Which of P, Q, G, T1 and T2 are needed: 6 electrons in 5 orbitals of the molecule C=CC(C)Cl with its C2–C3 bond stretched to 2.35 Å

The molecule C₄H₇Cl (SMILES C=CC(C)Cl, with its heavy atoms numbered from the left), with its C2–C3 bond stretched from 1.49 to 2.35 Å. Bond lengths in Å: C1–C2 1.32. We keep 6 electrons in 5 localized RHF/6-31G orbitals, and freeze the other 42. Filled in the mean field: 1 = p(Cl), 2 = σ(C2–C3), 3 = π(C1–C2). Empty: 4 = σ*(C2–C3), 5 = π*(C1–C2).

H = Σ h_pq E_pq + ½ Σ (pq|rs)(E_pq E_rs − δ_qr E_ps), where E_pq = a_p†a_q + b_p†b_q, and a and b annihilate up and down electrons. Our bounds are for this finite model, defined by these rounded integrals, with h_pq = h_qp, (pq|rs) = (qp|rs) = (rs|pq) and all others zero. Repulsion integrals under 2 were replaced by their mean field. All energies are in millihartree.
h11 = −1680, h22 = −1939, h33 = −1714, h44 = −1681, h55 = −1457, h12 = −33, h13 = 9, h14 = 39, h15 = −2, h23 = 10, h24 = −98, h25 = −11, h35 = 180, h45 = −1
(11|11) = 521, (11|22) = 215, (11|33) = 140, (11|44) = 220, (11|55) = 142, (22|22) = 484, (22|33) = 302, (22|44) = 476, (22|55) = 319, (33|33) = 451, (33|44) = 323, (33|55) = 465, (44|44) = 502, (44|55) = 345, (55|55) = 502
(12|12) = 3, (14|14) = 8, (23|23) = 10, (24|24) = 160, (25|25) = 13, (34|34) = 10, (35|35) = 141, (45|45) = 15
(11|12) = 6, (11|14) = 36, (11|15) = −8, (11|23) = −5, (11|24) = −39, (11|25) = 5, (11|35) = −19, (11|45) = 2, (22|13) = −2, (22|14) = −27, (22|15) = 2, (22|24) = −6, (22|35) = −76, (33|12) = −11, (33|14) = −19, (33|15) = 4, (33|24) = 96, (44|12) = −2, (44|14) = −28, (44|15) = 2, (44|24) = 5, (44|35) = −85, (55|12) = −12, (55|14) = −21, (55|15) = 4, (55|24) = 109, (55|35) = −3
(12|24) = −17, (12|35) = 4, (13|35) = 2, (14|24) = −6, (14|35) = 7, (15|24) = 2, (15|25) = −2, (15|45) = −2, (23|25) = −11, (23|34) = 10, (23|45) = −11, (24|35) = −41, (25|34) = −11, (25|45) = 13, (34|45) = −11

We want the energy E of the lowest singlet to within 0.7. In which order should the standard conditions be added, and which make others redundant? The variational 2-RDM (two-electron reduced density matrix) lower bound, or bootstrap, is a semidefinite program. Its unknowns are the one- and two-body moments (expectation values), and it minimizes ⟨H⟩ under conditions that the true state meets. The moments that it finds, the minimizer, need not be those of any state. They can be taken real, and averaged over spin rotations. They obey the sum rules ⟨N⟩ = 6, ⟨E_pq N⟩ = 6⟨E_pq⟩ and ⟨S²⟩ = 0, with ⟨b_p†a_q S₊⟩ = 0 since S₊ = Σ a_p†b_p annihilates a singlet. The usual conditions are ⟨O†O⟩ ≥ 0 for every O that removes two electrons (the P condition), adds two (Q) or moves one (G), and each splits into a singlet and a triplet block by the spin of O. We start with Q alone. We leave aside doublet T2, which is by far the largest block. At each step we try several further conditions, and keep the cheapest that meets the target, or else the cheapest that gains at least three quarters as much as the best.

For orbital 1, say, α1 = a1†a1, β1 = b1†b1, α1′ = 1 − α1, n1 = E11, m1 = 2 − n1, S1 is its spin, and z1, s1 and d1 project on zero, single and double occupation. A configuration lists the number of electrons in each orbital. The upper bound comes from a trial state, here the lowest singlet eigenvector, at −6680.802. Its main configurations, with their weights rounded down, are 22200 89.9%, 20220 5.1%, 22002 3.9%, 21111 0.58%, 20022 0.25%, 11220 0.08%. Numbers are computed in floating point unless they are called proved. Proved bounds are rounded outwards. Unproved energies and gains can be off by 1 in their last digit, as we round them so that they add up. Working uses the printed numbers, an expectation value given without working uses the unrounded moments, and a 0 may be a small number rounded.

Step 1. Q alone gives −7013.087, which leaves a gap of 332.285. We show a few of the moments, rounded, in units of 10⁻³. We mostly pick ones that differ a lot from the trial state's, or that a test below depends on.
moment | meaning | trial state | minimizer
d4 | σ*(C2–C3) doubly occupied | 55 | −846
d5 | π*(C1–C2) doubly occupied | 42 | −929
n4n5 | electrons in σ*(C2–C3) times electrons in π*(C1–C2) | 17 | 1885
S2·S5 | spin correlation of σ(C2–C3) and π*(C1–C2) | 0 | −88
S4·S5 | spin correlation of σ*(C2–C3) and π*(C1–C2) | −4 | −1359
E42 | an electron from σ(C2–C3) to σ*(C2–C3) | 4 | 426
E42E53 | electrons from σ(C2–C3) to σ*(C2–C3) and from π(C1–C2) to π*(C1–C2) | 85 | 760
Against the trial state, the minimizer changes the terms of H that move no electrons by −279.67. Among the others, it saves most on moving an electron from σ(C2–C3) to σ*(C2–C3) (−102.25), then two electrons from σ(C2–C3) and π(C1–C2) to σ*(C2–C3) and π*(C1–C2) (−53.92), then an electron from π(C1–C2) to π*(C1–C2) (−38.43).

To find the numbered tests, we scan thousands of simple inequalities at the minimizer, and pick a few that it breaks, favouring short ones with a large estimated gain.

(1) An odd number of electrons in π(C1–C2) and σ*(C2–C3) leaves a net spin. With Y = m3 + n4 − 2 n5 − 1 and T = S3 + S4, Y + 2Tz is odd, so its square is at least 1, and averaging over rotations gives 3Y² + 4T² ≥ 3.
⟨Y²⟩ = ⟨1 − m3 − n4 + 8 n5 + 2 z3 + 2 d4 + 8 d5 + 2 m3n4 − 4 m3n5 − 4 n4n5⟩ = 1000 − 71 − 154 + 8(71) + 2(0) + 2(−846) + 8(−929) + 2(39) − 4(143) − 4(1885) = −15815
⟨T²⟩ = ⟨¾ s3 + ¾ s4 + 2 S3·S4⟩ = ¾(71) + ¾(1846) + 2(−26) ≈ 1386
⟨3Y² + 4T² − 3⟩ = 3(−15815) + 4(1386) − 3000 = −44901, which is impossible. The trial state gives 983.

(2) This tests a diagonal element of P on π*(C1–C2), with u = a5b5.
⟨u†u⟩ = ⟨α5β5⟩ = −929, which is impossible. The trial state gives 42.

Erdahl's T1 condition is ⟨O†O + OO†⟩ ≥ 0 for any sum O of products of three annihilators. The three-body terms cancel. T2 is like T1, but for products of a creator followed by two annihilators. Doublet or quartet limits O to that spin.
A condition's cost is its number of Lagrange multipliers: one for an equation or inequality, and r(r + 1)/2 for each spin block with r rows, which makes 1000 for P, Q and G. Its least eigenvalue is that of its matrix at the current minimizer, in the moments' units, with a row for each distinct product of operators. Its gain is the rise in the bound when we add it and solve again.
condition | cost | least eigenvalue | gain
singlet P | 120 | −947 | 262.785
triplet P | 55 | 0 | 0.000
singlet G | 325 | −1947 | 324.144
triplet G | 325 | −973 | 263.337
doublet T1 | 820 | −973 | 327.499
quartet T1 | 55 | 0 | 0.000
quartet T2 | 1275 | −973 | 328.226
We keep singlet P, and the gap falls to 69.500.

Step 2.
moment | meaning | trial state | minimizer
z3 | π(C1–C2) empty | 42 | 100
m2n5 | holes in σ(C2–C3) times electrons in π*(C1–C2) | 16 | 349
m3n4 | holes in π(C1–C2) times electrons in σ*(C2–C3) | 17 | 355
E53² | a pair from π(C1–C2) to π*(C1–C2) | −398 | −609
E42E53 | electrons from σ(C2–C3) to σ*(C2–C3) and from π(C1–C2) to π*(C1–C2) | 85 | 1082
With K = n4 + n5 electrons excited, ⟨K(K − 1)⟩/⟨K⟩ would be 1 for double excitations alone. It is 1.10 in the trial state and 2.99 in the minimizer, whose excitations come in larger bunches.

(3) This tests the amplitude for moving two electrons from σ(C2–C3) and π(C1–C2) to σ*(C2–C3) and π*(C1–C2) with the T2 operators u = b3†a3b5, v = a4†a2a3 and w = b4†b2a3, writing (u,v) for ⟨u†v + vu†⟩.
(u,u) = ⟨α3β3′β5 + α3′β3β5′⟩ = ⟨α3′ − α3′β3′ − α3′β5 + β3′β5⟩ = 89 − 100 − 89 + 89 = −11, which is already impossible
(v,v) = ⟨α2α3α4′ + α2′α3′α4⟩ = ⟨1 − α2′ − α3′ − α4 + α2′α3′ + α2′α4 + α3′α4⟩ = 1000 − 87 − 89 − 89 + 87 + 87 + 89 = 998
(w,w) = ⟨β2α3β4′ + β2′α3′β4⟩ = ⟨1 − β2′ − α3′ − β4 + β2′α3′ + β2′β4 + α3′β4⟩ = 1000 − 87 − 89 − 89 + 75 + 87 + 89 = 986
(u,v) = ⟨−a4†b5†b3a2⟩ = −259
(u,w) = ⟨−b4†b5†b3b2⟩ = −282
(v,w) = ⟨a2†b4†b2a4⟩ = 0
For O = 6u + v + w, (O,O) = 36(−11) + 998 + 986 + 12(−259) + 12(−282) + 2(0) = −4904, which is impossible. The trial state gives 1420.

(4) This tests the amplitude for moving a pair from π(C1–C2) to π*(C1–C2) with the G operators u = a2†a4, v = a3†a5 and w = b5†b3.
⟨u†u⟩ = ⟨α2′α4⟩ = 87
⟨v†v⟩ = ⟨α3′α5⟩ = 89
⟨w†w⟩ = ⟨β3β5′⟩ = ⟨1 − β3′ − β5 + β3′β5⟩ = 1000 − 89 − 89 + 89 = 911
⟨u†v⟩ = ⟨−a2†a5†a4a3⟩ = 0
⟨u†w⟩ = ⟨a4†b5†b3a2⟩ = 259
⟨v†w⟩ = ⟨a5†b5†b3a3⟩ = −304
For O = 2u − 2v − w, ⟨O†O⟩ = 4(87) + 4(89) + 911 − 8(0) − 4(259) + 4(−304) = −637, which is impossible. The trial state gives 532.

condition | cost | least eigenvalue | gain
triplet P | 55 | 0 | 0.000
singlet G | 325 | −445 | 62.767
triplet G | 325 | −26 | 0.810
doublet T1 | 820 | −201 | 64.719
quartet T1 | 55 | 0 | 0.000
quartet T2 | 1275 | −201 | 65.492
The last addition has cut the gain of triplet G from 263.337 to 0.810. We keep singlet G, and the gap falls to 6.733.

Step 3. The unit is now 10⁻⁴.
moment | meaning | trial state | minimizer
z2 | σ(C2–C3) empty | 542 | 565
m3n4 | holes in π(C1–C2) times electrons in σ*(C2–C3) | 167 | 1702
n4n5 | electrons in σ*(C2–C3) times electrons in π*(C1–C2) | 165 | 1703
E53² | a pair from π(C1–C2) to π*(C1–C2) | −3983 | −4364
E52E43 | electrons from σ(C2–C3) to π*(C1–C2) and from π(C1–C2) to σ*(C2–C3) | 686 | 3449
⟨K(K − 1)⟩/⟨K⟩ is 2.54, against 1.10 in the trial state.

(5) This tests the amplitude for moving a pair from π(C1–C2) to π*(C1–C2) with the G operators u = b3†a5, v = b5†a3 and w = b4†a2.
⟨u†u⟩ = ⟨β3′α5⟩ = 503
⟨v†v⟩ = ⟨α3β5′⟩ = ⟨1 − α3′ − β5 + α3′β5⟩ = 10000 − 512 − 512 + 503 = 9479
⟨w†w⟩ = ⟨α2β4′⟩ = ⟨1 − α2′ − β4 + α2′β4⟩ = 10000 − 577 − 583 + 569 = 9409
⟨u†v⟩ = ⟨−a5†b5†b3a3⟩ = 2182
⟨u†w⟩ = ⟨−a5†b4†b3a2⟩ = −1303
⟨v†w⟩ = ⟨−a2†b5†b4a3⟩ = −65
For O = 11u − 2v + w, ⟨O†O⟩ = 121(503) + 4(9479) + 9409 − 44(2182) + 22(−1303) − 4(−65) = −16226, which is impossible. The trial state gives 4523.

(6) This tests the amplitude for moving two electrons from σ(C2–C3) and π(C1–C2) to σ*(C2–C3) and π*(C1–C2) with the T2 operators u = b2†a2a4 and v = b5†a2a3.
(u,u) = ⟨α2β2′α4 + α2′β2α4′⟩ = ⟨α2′ − α2′β2′ − α2′α4 + β2′α4⟩ = 577 − 565 − 577 + 569 = 4
(v,v) = ⟨α2α3β5′ + α2′α3′β5⟩ = ⟨1 − α2′ − α3′ − β5 + α2′α3′ + α2′β5 + α3′β5⟩ = 10000 − 577 − 512 − 512 + 395 + 451 + 503 = 9748
(u,v) = ⟨−a4†b5†b2a3⟩ = −1303
For O = 11u + v, (O,O) = 121(4) + 9748 + 22(−1303) = −18434, which is impossible. The trial state gives 4739.

condition | cost | least eigenvalue | gain
triplet P | 55 | 0.09 | 0.000
triplet G | 325 | −644 | 4.277
doublet T1 | 820 | −563 | 6.126
quartet T1 | 55 | 0 | 0.000
quartet T2 | 1275 | −644 | 6.443
The last addition has raised the gain of triplet G from 0.810 to 4.277. We keep doublet T1, and the gap falls to 0.607.

That meets the target. Have later blocks made earlier ones redundant? We try without each, as long as one of P, Q and G stays whole to keep the moments bounded.
without | cost saved | gap
singlet P | 120 | 0.608
singlet G | 325 | 4.781
doublet T1 | 820 | 6.733
We drop singlet P, the most costly that the target can spare.

without | cost saved | gap
singlet G | 325 | 4.786
doublet T1 | 820 | 8.141
The target needs each of these.

T2′ extends T2 by letting each of its two squares add its own single annihilators, on any of the same orbitals, to O.
We are left with singlet Q, triplet Q, singlet G and doublet T1, which cost 1320 and leave 0.608. For comparison, P, Q and G leave 2.456, and all nine blocks leave 0.284. Adding all of T2′ to those, at a cost of 10455, would leave 0.080.

For the conditions that we kept, the Lagrange multipliers write H as a constant plus terms with nonnegative expectation values (a sum-of-squares certificate, too long to print). Rounding them and the trial state, checking in exact arithmetic and rounding the result outwards proves −6681.410 ≤ E ≤ −6680.801.
Evaluating the certificate in the trial state shows where the remaining gap is, rounded so as to add up: 0.068 in singlet Q, 0.001 in triplet Q, 0.100 in singlet G and 0.439 in doublet T1.